Vibrational levels v = 0 to 3 of ³¹P³⁷Cl

The ³Σ⁻ state of ³¹P³⁷Cl, not rotating and with electron spin ignored, is modelled in cm⁻¹ on the whole line by

H = −2.561 d²/dx² + V, V = 28340y² + 400y³ + 2400y⁴ + 1400y⁵ + 600y⁶, y = 1 − e⁻ˣ < 1.

Here x = 1.6(r − 2.031) for a bond length r in Å, and the reduced mass 16.853 u gives the kinetic coefficient K = 2.561. V was fitted to CCSD(T)/def2-TZVPP energies from 1.81 to 2.38 Å (rms error 0.3 cm⁻¹ about its unrounded minimum) and made to keep a single well outside that range; the rounded numbers define H.

Enclose the eigenvalues E₀ < … < E₃. Could a single Morse curve have these 4 levels? All claims are about this model, not about experiment.

Bounds, including derived ones and any figure marked "at least", are rounded outwards (lower ones down, upper ones up). Unless stated otherwise, widths and differences come from the printed numbers.

A lower bound on E₃ from a trial function needs one on E₄ first. The Morse curve M = 28500(y + 0.0003)² − 4 lies under V, since V − M ≈ 3.997 − 17.1y − 160y² + 400y³ + 2400y⁴ + 1400y⁵ + 600y⁶ is never negative for y ≤ 1 (Sturm's theorem). Its levels, 540.4898(v + ½) − 2.561(v + ½)² − 4, are lower bounds by the min–max principle: E₀ ≥ 265.6, E₁ ≥ 800.9, E₂ ≥ 1331.2, E₃ ≥ 1856.3 and E₄ ≥ 2376.3.

As trial functions take φ_v = exp(−(105.03 − v)x − 105.5e⁻ˣ) L_v^(210.06 − 2v)(211e⁻ˣ), with L a Laguerre polynomial. They are the eigenfunctions of a Morse curve close to 28505(y + 0.000284)², and their mean energies ε and variances σ² are rational. Kato's inequalities, ε − σ²/(β − ε) ≤ E_v ≤ ε + σ²/(ε − α) for E_(v−1) ≤ α < ε < β ≤ E_(v+1), pass each level's best bound so far to its neighbour. Going down, the first step is 1859.27509 − 8.6895/(2376.3 − 1859.27509) for E₃. Going up from E₀ ≤ 268.9366, the first step is 803.38513 + 1.958/534.44853 for E₁.

v | ε | σ² | lower | upper
0 | 268.93651 | 1.141 | 268.9343 | 268.9366
1 | 803.38513 | 1.958 | 803.3814 | 803.3888
2 | 1333.49233 | 2.919 | 1333.4867 | 1333.4979
3 | 1859.27509 | 8.6895 | 1859.2582 | 1859.2917

Lehmann's method uses all functions at once: if (H − λ)(H − 2376.3) is negative on a j-dimensional space, at least j levels lie between λ and 2376.3, and as at most 4 lie below that, E_(4−j) > λ. Take exp(−(102.03 + k)x − 105.5e⁻ˣ) for k = 0, …, N − 1, which span φ₀ to φ₃ at N = 4. With Ritz values from above, the widths, in parts per million of the fundamental (534.5 cm⁻¹), are as follows. The first row is the table above, and the others are taken before rounding. Only the first row's time includes optimizing the exponents.

functions | E₀ | E₁ | E₂ | E₃ | time
one each | 4.3 | 14 | 21 | 63 | 400 ms
N = 4 | 0.0094 | 1.2 | 4.2 | 30 | 7 ms
N = 8 | <0.001 | <0.001 | <0.001 | 0.88 | 8 ms
N = 12 | <0.001 | <0.001 | <0.001 | <0.001 | 10 ms

Combining the same 4 functions divides the width by 460 for E₀, and by 2.1 for E₃. To these digits no ε falls below its level, though only that of φ₀ is an upper bound in general. The best of these enclosures for ³¹P³⁷Cl, rounded outwards, are:

v | E_v | E_v − 2E_(v−1) + E_(v−2)
0 | [268.93496, 268.93497] | –
1 | [803.38507, 803.38508] | –
2 | [1333.49135, 1333.49136] | [−4.34385, −4.34381]
3 | [1859.26662, 1859.26663] | [−4.33103, −4.33099]

A Morse spectrum has equal second differences, so these levels are not one. Extrapolating it from the lowest three gives 3E₂ − 3E₁ + E₀ for v = 3. That lies in [1859.25377, 1859.25384], and is too low by at least 0.012 cm⁻¹.

Gaps and ratios use the printed bounds unless stated. Intermediate decimals and uncertified values are each rounded from full precision.